Adsorbed layer on the checkerboard lattice, with a hard core, V₄, V₅, V₅′ and V₆

The infinite checkerboard lattice consists of the integer points (x, y) with x + y odd, with metric R² = x² + y². Only symmetries that also keep the grid of points with x and y both even count. Each site has an occupation n = 0 or 1, and H = Σ V nᵢnⱼ, counting each pair once, with couplings labelled by symmetry class. No two particles may form a pair of class 1, 2, 2′ or 3. The particles model adatoms on the bridge sites of an fcc(100) face, ignoring any lower symmetry of the substrate.

class | R² | example | pairs per site
1 | 2 | (1,0) to (0,1) | 2
2 | 4 | (−1,0) to (1,0) | 1
2′ | 4 | (0,1) to (2,1) | 1
3 | 8 | (−1,0) to (1,2) | 2
4 | 10 | (3,0) to (0,1) | 4
5 | 16 | (−3,0) to (1,0) | 1
5′ | 16 | (0,1) to (4,1) | 1
6 | 18 | (3,0) to (0,3) | 2

Bound the least energy per site E₀ at each coverage θ from 0 to close packing, for (V₄, V₅, V₅′, V₆) = (20, 7, −13, 5), (10, −3, −2, 3), (6, 3, −3, 1), (10, 8, −7, −6), (8, 1, 3, −2), (4, −3, 1, 2), (6, 3, 6, 2), (3, 1, 1, 1) and (5, 3, 3, 1).

With spatial averages θ = ⟨n⟩ and P = ⟨nᵢnⱼ⟩, the energy per site is E = 4V₄P₄ + V₅P₅ + V₅′P₅′ + 2V₆P₆. An inequality that holds in every state of a small cluster can be averaged over all the cluster's symmetry images. That makes it a linear constraint on these moments in any configuration, periodic or not. Below, a, b, c, … are the values on a cluster's sites, in order, and brackets give the classes of their pairs. Coexisting domains of two structures attain the chord between their points (θ, E). Kanamori's method proves a chord to be E₀ by writing E minus the chord as a sum of nonnegative terms.

For (20, 7, −13, 5), E = 80P₄ + 7P₅ − 13P₅′ + 10P₆. A search of periodic cells suggests these structures, with moments (θ, P₄, P₅, P₅′, P₆):
I: the empty lattice; (0, 0, 0, 0, 0); E = 0
II: particles only where 2x + y ≡ 1 mod 8 (8-site cell); (1/8, 0, 0, 1/8, 0); E = −13/8
III: particles only where 3x + y ≡ 1 mod 12 (12-site cell); (1/6, 1/24, 1/12, 1/12, 1/12); E = 11/3
IV: particles only where 2x − y ≡ 0 mod 5 (10-site √5×√5 cell); (1/5, 1/10, 0, 0, 0); E = 8

On the 4-site cluster a (1,0), b (0,1), c (4,1), d (1,2) [ab, ad, bd excluded; ac, cd in class 4; bc in 5′], the integer N = a+b−c+d has ⟨N⟩ = 2θ and ⟨N²⟩ = 4θ − 4P₄ − 2P₅′, so N(N−1) ≥ 0 gives L₁ = θ − 2P₄ − P₅′ ≥ 0.
Chord I–II is exact, as E + 13θ = 13L₁ + 106P₄ + 7P₅ + 10P₆ ≥ 0.
On the 4-site cluster a (1,−2), b (1,0), c (0,1), d (4,1) [ab, bc excluded; ac, bd in 4; cd in 5′; ad in 6], N = a+b+c−d has ⟨N⟩ = 2θ and ⟨N²⟩ = 4θ − 2P₅′ − 2P₆, so N(N−1) ≥ 0 gives L₂ = θ − P₅′ − P₆ ≥ 0.
On a (0,−1), b (2,−1), c (−1,0), d (1,0), e (0,1), f (2,1), g (−1,2), k (1,2) [ab, ac, ad, ae, af, bd, be, bf, cd, ce, cg, ck, de, df, dg, dk, ef, eg, ek, fk, gk excluded; ag, ak, bc, bk, cf, fg in 4; bg in 6], N = a+b+c+d+e+f+g+k has ⟨N⟩ = 8θ and ⟨N²⟩ = 8θ + 12P₄ + 2P₆, so (N−1)(N−2) ≥ 0 gives L₃ = 1 − 8θ + 6P₄ + P₆ ≥ 0.
On a (0,−1), b (2,−1), c (−1,0), d (1,0), e (3,0), f (0,1), g (2,1), k (1,2) [ab, ac, ad, af, ag, bd, be, bf, bg, cd, cf, ck, de, df, dg, dk, eg, ek, fg, fk, gk excluded; ae, ak, bc, bk, cg, ef in 4; ce in 5], N = a+b+c+d+e+f+g+k has ⟨N⟩ = 8θ and ⟨N²⟩ = 8θ + 12P₄ + 2P₅, so (N−1)(N−2) ≥ 0 gives L₄ = 1 − 8θ + 6P₄ + P₅ ≥ 0.
Chord II–III is exact, as E − (127θ − 35/2) = (25/2)L₁ + (1/2)L₂ + (21/2)L₃ + 7L₄ ≥ 0.
On a (0,−1), b (−3,0), c (1,0), d (0,1) [ac, ad, cd excluded; ab, bd in 4; bc in 5], N = a−b+c+d has ⟨N⟩ = 2θ and ⟨N²⟩ = 4θ − 4P₄ − 2P₅, so N(N−1) ≥ 0 gives L₅ = θ − 2P₄ − P₅ ≥ 0.
Chord III–IV is exact, as E − (130θ − 18) = 13L₁ + 10L₃ + 8L₄ + L₅ ≥ 0.
Also 1/5 − θ = (2/5)L₁ + (1/5)L₄ + (1/5)L₅ + (2/5)P₅′, so IV is close-packed.

So at chemical potential μ the ground state has θ = 1/8 for −13 < μ < 127 and θ = 1/6 for 127 < μ < 130. A linear program at fixed θ also bounds E₀, starting from the range that the one-site moment leaves each term alone (Fréchet's inequalities). The table gives its bound at the θ of II, III and IV as larger clusters are admitted, and the worst gap there, relative to |E| = 8 of IV.

θ | 1/8 | 1/6 | 1/5 | gap
each term alone (Fréchet) | −13/8 | −13/6 | −13/5 | 133%
plus L on ≤ 4 sites | −13/8 | −13/6 | −13/5 | 133%
plus L on ≤ 8 sites | −13/8 | 11/3 | 8 | 0

For (10, −3, −2, 3), E = 40P₄ − 3P₅ − 2P₅′ + 6P₆. The candidates are:
I: θ = 0, E = 0
V: particles only at (1,0), with periods (4,0), (0,4) (8-site 2×2 cell); (1/8, 0, 1/8, 1/8, 0); E = −5/8
III: θ = 1/6, E = 7/4
IV: θ = 1/5, E = 4

Chord I–V is exact, as E + 5θ = 2L₂ + 3L₅ + 46P₄ + 8P₆ ≥ 0.
Chord V–III is exact, as E − (57θ − 31/4) = (1/4)L₁ + (7/4)L₂ + (31/4)L₃ + 3L₅ ≥ 0.
Chord III–IV is exact, as E − ((135/2)θ − 19/2) = 2L₁ + 6L₃ + (7/2)L₄ + (13/2)L₅ ≥ 0.
So θ = 1/8 for −5 < μ < 57 and θ = 1/6 for 57 < μ < 135/2. At θ = 1/5 the linear program's bound, with Fréchet's inequalities always kept, drops from 4 to 18/5 without L₁, 73/20 without L₄ and 16/5 without L₅. No other single L matters there.

For (6, 3, −3, 1), E = 24P₄ + 3P₅ − 3P₅′ + 2P₆. The candidates are:
I: θ = 0, E = 0
II: θ = 1/8, E = −3/8
IV: θ = 1/5, E = 12/5

Chord I–II is exact, as E + 3θ = 3L₂ + 24P₄ + 3P₅ + 5P₆ ≥ 0.
Chord II–IV is exact, as E − (37θ − 5) = 3L₁ + 2L₃ + 3L₄ ≥ 0.
So θ = 1/8 for −3 < μ < 37. At θ = 1/5 the linear program's bound drops from 12/5 to 9/5 without L₁ and 39/20 without L₄. No other single L matters there.

For (10, 8, −7, −6), E = 40P₄ + 8P₅ − 7P₅′ − 12P₆. The candidates are:
I: θ = 0, E = 0
VI: particles only at (0,1), (3,4), with periods (6,0), (0,6) (18-site 3×3 cell); (1/9, 0, 0, 0, 1/9); E = −4/3
VII: particles only where 3x + 2y ≡ 0, 3, 11, 14 mod 26 (26-site √13×√13 cell); (2/13, 1/26, 0, 1/13, 1/13); E = 1/13
III: θ = 1/6, E = 3/4
IV: θ = 1/5, E = 4

Chord I–VI is exact, as E + 12θ = 12L₂ + 40P₄ + 8P₅ + 5P₅′ ≥ 0.
On a (1,−2), b (0,−1), c (2,−1), d (−1,0), e (1,0), f (3,0), g (0,1), k (2,1), l (1,2) [ab, ac, ad, ae, af, bc, bd, be, bg, bk, ce, cf, cg, ck, de, dg, dl, ef, eg, ek, el, fk, fl, gk, gl, kl excluded; ag, ak, bf, bl, cd, cl, dk, fg in 4; df in 5; al in 5′], N = a+b+c+d+e+f+g+k+l has ⟨N⟩ = 9θ and ⟨N²⟩ = 9θ + 16P₄ + 2P₅ + 2P₅′, so (N−1)(N−2) ≥ 0 gives L₆ = 1 − 9θ + 8P₄ + P₅ + P₅′ ≥ 0.
Chord VI–VII is exact, as E − (33θ − 5) = 12L₂ + 5L₆ + 3P₅ ≥ 0.
On a (1,0), b (3,0), c (3,2), d (0,3) [ab, ac, bc excluded; ad, cd in 4; bd in 6], N = a+b+c−d has ⟨N⟩ = 2θ and ⟨N²⟩ = 4θ − 4P₄ − 2P₆, so N(N−1) ≥ 0 gives L₇ = θ − 2P₄ − P₆ ≥ 0.
Chord VII–III is exact, as E − ((105/2)θ − 8) = (15/2)L₂ + (15/2)L₄ + (1/2)L₆ + (9/2)L₇ ≥ 0.
Chord III–IV is exact, as E − ((195/2)θ − 31/2) = 7L₁ + (31/2)L₄ + (15/2)L₅ + 12L₇ ≥ 0.
So θ = 1/9 for −12 < μ < 33, θ = 2/13 for 33 < μ < 105/2 and θ = 1/6 for 105/2 < μ < 195/2. At θ = 1/5 the linear program's bound drops from 4 to 13/5 without L₁ and 8/5 without L₇. No other single L matters there.

For (8, 1, 3, −2), E = 32P₄ + P₅ + 3P₅′ − 4P₆. The candidates are:
I: θ = 0, E = 0
VI: θ = 1/9, E = −4/9
III: θ = 1/6, E = 4/3
IV: θ = 1/5, E = 16/5

Chord I–VI is exact, as E + 4θ = 4L₂ + 32P₄ + P₅ + 7P₅′ ≥ 0.
On a (−3,0), b (1,0), c (0,1), d (0,3) [bc, cd excluded; ac, bd in 4; ab in 5; ad in 6], N = b+c+d−a has ⟨N⟩ = 2θ and ⟨N²⟩ = 4θ − 2P₅ − 2P₆, so N(N−1) ≥ 0 gives L₈ = θ − P₅ − P₆ ≥ 0.
Chord VI–III is exact, as E − (32θ − 4) = L₂ + 4L₆ + 3L₈ ≥ 0.
Chord III–IV is exact, as E − (56θ − 8) = 5L₄ + 7L₅ + 3L₆ + 4L₇ ≥ 0.
So θ = 1/9 for −4 < μ < 32 and θ = 1/6 for 32 < μ < 56. At θ = 1/5 the linear program's bound drops from 16/5 to 12/5 without L₇. No other single L matters there.

For (4, −3, 1, 2), E = 16P₄ − 3P₅ + P₅′ + 4P₆. The candidates are:
I: θ = 0, E = 0
VIII: particles only where 2x + y ≡ 0 mod 8 (8-site cell); (1/8, 0, 1/8, 0, 0); E = −3/8
IV: θ = 1/5, E = 8/5

Chord I–VIII is exact, as E + 3θ = 3L₈ + 16P₄ + P₅′ + 7P₆ ≥ 0.
Chord VIII–IV is exact, as E − ((79/3)θ − 11/3) = (11/3)L₃ + 3L₅ + P₅′ + (1/3)P₆ ≥ 0.
So θ = 1/8 for −3 < μ < 79/3. At θ = 1/5 the linear program's bound drops from 8/5 to 1 without L₅. No other single L matters there.

For (6, 3, 6, 2), E = 24P₄ + 3P₅ + 6P₅′ + 4P₆. The candidates are:
I: θ = 0, E = 0
IX: particles only where 2x − y ≡ 0 mod 10 (10-site √5×√5 cell); (1/10, 0, 0, 0, 0); E = 0
VIII: θ = 1/8, E = 3/8
IV: θ = 1/5, E = 12/5

Chord I–IX is exact, as E = 24P₄ + 3P₅ + 6P₅′ + 4P₆ ≥ 0.
On a (−1,−2), b (1,−2), c (−2,−1), d (0,−1), e (2,−1), f (−1,0), g (1,0), k (3,0), l (−2,1), m (0,1), o (2,1), p (−1,2), r (1,2), s (0,3), add these lines, whose means follow the arrows:
  a + c − (b + d + e + f + g + k + l + m + o + p + r + s) → −10θ
  bm + bo + dk + dp + dr + ef + er + fo + fs + gl + gs + km + lr + op → 14P₄
  ds + fk → 2P₅
  br + lo → 2P₅′
  2ks + bl + ep − (ao + cr) → 2P₆
  es + kp − (ak + cs) → 0, in a further class 7, with R² = 20
  bp + el − (ar + co) → 0, in a further class 7′, with R² = 20
  bs + kl − (as + ck) → 0, in a further class 8, with R² = 26
Over 90 allowed states the least sum is −1, so L₉ = 1 − 10θ + 14P₄ + 2P₅ + 2P₅′ + 2P₆ ≥ 0.
Chord IX–VIII is exact, as E − (15θ − 3/2) = (3/2)L₉ + 3P₄ + 3P₅′ + P₆ ≥ 0.
Chord VIII–IV is exact, as E − (27θ − 3) = 3L₆ + 3P₅′ + 4P₆ ≥ 0.
So θ = 1/10 for 0 < μ < 15 and θ = 1/8 for 15 < μ < 27.

For (3, 1, 1, 1), E = 12P₄ + P₅ + P₅′ + 2P₆. The candidates are:
I: θ = 0, E = 0
IX: θ = 1/10, E = 0
II: θ = 1/8, E = 1/8
IV: θ = 1/5, E = 6/5

Chord I–IX is exact, as E = 12P₄ + P₅ + P₅′ + 2P₆ ≥ 0.
Chord IX–II is exact, as E − (5θ − 1/2) = (1/2)L₉ + 5P₄ + P₆ ≥ 0.
Chord II–IV is exact, as E − ((43/3)θ − 5/3) = (2/3)L₃ + L₆ + (4/3)P₆ ≥ 0.
So θ = 1/10 for 0 < μ < 5 and θ = 1/8 for 5 < μ < 43/3.

For (5, 3, 3, 1), E = 20P₄ + 3P₅ + 3P₅′ + 2P₆. The candidates are:
I: θ = 0, E = 0
IX: θ = 1/10, E = 0
X: particles only where 2x − y ≡ 0 mod 9 (18-site cell); (1/9, 0, 0, 0, 1/18); E = 1/9
XI: particles only where 2x − y ≡ 0 mod 7 (14-site cell); (1/7, 1/28, 0, 0, 0); E = 5/7
IV: θ = 1/5, E = 2

Chord I–IX is exact, as E = 20P₄ + 3P₅ + 3P₅′ + 2P₆ ≥ 0.
Chord IX–X is exact, as E − (10θ − 1) = L₉ + 6P₄ + P₅ + P₅′ ≥ 0.
On a (−1,−2), b (1,−2), c (−2,−1), d (0,−1), e (2,−1), f (−3,0), g (−1,0), k (1,0), l (3,0), m (−2,1), o (0,1), p (2,1), r (−1,2), s (1,2), t (0,3), add:
  −(a + b + c + e + f + l + m + p + r + s + t) − 2(d + g + k + o) → −19θ
  ae + am + ao + bc + bo + bp + ck + cr + df + dl + dr + ds + eg + es + fo + gp + gt + km + kt + lo → 20P₄
  dt + fk + gl → 3P₅
  ar + bs + ce → 3P₅′
  ft + lt → 2P₆
Over 113 allowed states the least sum is −2, so L₁₀ = 2 − 19θ + 20P₄ + 3P₅ + 3P₅′ + 2P₆ ≥ 0.
Chord X–XI is exact, as E − (19θ − 2) = L₁₀ ≥ 0.
Chord XI–IV is exact, as E − ((45/2)θ − 5/2) = (5/2)L₆ + (1/2)P₅ + (1/2)P₅′ + 2P₆ ≥ 0.
So θ = 1/10 for 0 < μ < 10, θ = 1/9 for 10 < μ < 19 and θ = 1/7 for 19 < μ < 45/2.

The searches whose results were kept took 0.4 s, with candidate clusters and inequalities already listed.